(s + p)⊗t₁ᵤ pseudo-Jahn–Teller model: fourth level of a sector

A level |s⟩ (σz = −1) and three degenerate levels |i⟩ (σz = +1) are mixed by three degenerate vibrations aᵢ. Their number of quanta, N = Σaᵢ†aᵢ, has no cut-off, and in units of one quantum
H = N + 0.25σz + 0.6Σᵢ(|s⟩⟨i| + |i⟩⟨s|)(aᵢ + aᵢ†).
Enclose the fourth-lowest eigenvalue E among the states that H connects to |s⟩ with no quanta.

Bounds are rounded outwards (lower ones down, upper ones up). Gaps come from the printed numbers.

Rotations and reflections leave one state for each N: (Σaᵢ†²)ʲ on the starting state for N = 2j, and Σaᵢ†|i⟩⟨s| on that for N = 2j+1. Raising an |s⟩ state gives Σaᵢaᵢ† = N + 3 as the squared norm, and lowering it gives N. In this chain d(n) = ⟨n|H|n⟩ and β(n) = ⟨n−1|H|n⟩², counting sites from 0.
d(2j) = 2j − 0.25, β(2j) = 0.36(2j).
d(2j+1) = (2j+1) + 0.25 = 2j + 1.25, β(2j+1) = 0.36(2j+3).
Thus d = −0.25, 1.25, 1.75, 3.25, 3.75, 5.25, 5.75, 7.25, … and β = 0, 1.08, 0.72, 1.8, 1.44, 2.52, 2.16, 3.24, ….

For any weight q > 0, a link can lower the energy by at most qψ(n)² + (β/q)ψ(n−1)², by a completed square. So H ≥ diag R, with R(n) = d(n) − q(n) − β(n+1)/q(n+1) and q(0) = 0. For the tail, q(2j) = 0.32(2j) and q(2j+1) = 0.32(2j+3) give
R(2j) = 2j − 0.25 − 0.32(2j) − 1.125 = 1.36j − 1.375,
R(2j+1) = 2j + 1.25 − 0.32(2j+3) − 1.125 = 1.36j − 0.835.
Beyond site 9, R(n) ≥ R(10) = 5.425 ≥ x = 2.494, so there the pivots of H − x, eliminated inwards by p(n) = d(n) − x − β(n+1)/p(n+1), are at least q(n). From q(10) = 3.2, rounding down:
p(9): 6.756 − 3.6/3.2 → 5.631
p(8): 5.256 − 3.96/5.631 → 4.552
p(7): 4.756 − 2.88/4.552 → 4.123
p(6): 3.256 − 3.24/4.123 → 2.47
p(5): 2.756 − 2.16/2.47 → 1.881
p(4): 1.256 − 2.52/1.881 → −0.084
p(3): 0.756 + 1.44/0.084 → 17.898
p(2): −0.744 − 1.8/17.898 → −0.845
p(1): −1.244 + 0.72/0.845 → −0.392
p(0): −2.744 + 1.08/0.392 → 0.011
With three negative pivots, Sylvester's law of inertia allows at most three levels below x, so E ≥ 2.494.

Cutting the chain after site 9 can only raise each level (Ritz). At x = 2.496, rounding up:
p(9): 6.754 → 6.754
p(8): 5.254 − 3.96/6.754 → 4.668
p(7): 4.754 − 2.88/4.668 → 4.138
p(6): 3.254 − 3.24/4.138 → 2.472
p(5): 2.754 − 2.16/2.472 → 1.881
p(4): 1.254 − 2.52/1.881 → −0.085
p(3): 0.754 + 1.44/0.085 → 17.696
p(2): −0.746 − 1.8/17.696 → −0.847
p(1): −1.246 + 0.72/0.847 → −0.395
p(0): −2.746 + 1.08/0.395 → −0.011
Four are negative, so E < 2.496.

Likewise, with more digits and enough sites to converge, for levels 1 to 5:
level | uncoupled | lower | upper
1 | −0.25 | −0.8596 | −0.8595
2 | 1.25 | 0.5553 | 0.5554
3 | 1.75 | 1.8029 | 1.8030
4 | 3.25 | 2.4947 | 2.4948
5 | 3.75 | 3.7140 | 3.7141
Levels 3 and 4 stay at least 0.691 apart.

Levels 3 to 5 have the mean spacing D ≈ 0.956. Each row is a separate certificate, whose pivots keep more digits than the worked ones.
last site kept | lower (pivots) | upper (chain cut there) | gap/D | time
3 | 1.34 (tail) | 4.12 | 2.9 | 4 ms
4 | 1.88 (tail) | 3.10 | 1.3 | 4 ms
6 | 2.468 | 2.534 | 0.069 | 3 ms
8 | 2.4938 | 2.4957 | 0.0020 | 4 ms
10 | 2.494752 | 2.494769 | 1.8e-5 | 4 ms
12 | 2.494761221 | 2.494761283 | 6.5e-8 | 3 ms
(tail): set by the least R further out.

The uncertified eigenvector's largest weights are 26% on site 4, 22% on site 2 and 22% on site 1, with ⟨N⟩ ≈ 3.11 and ⟨σz⟩ ≈ −0.160.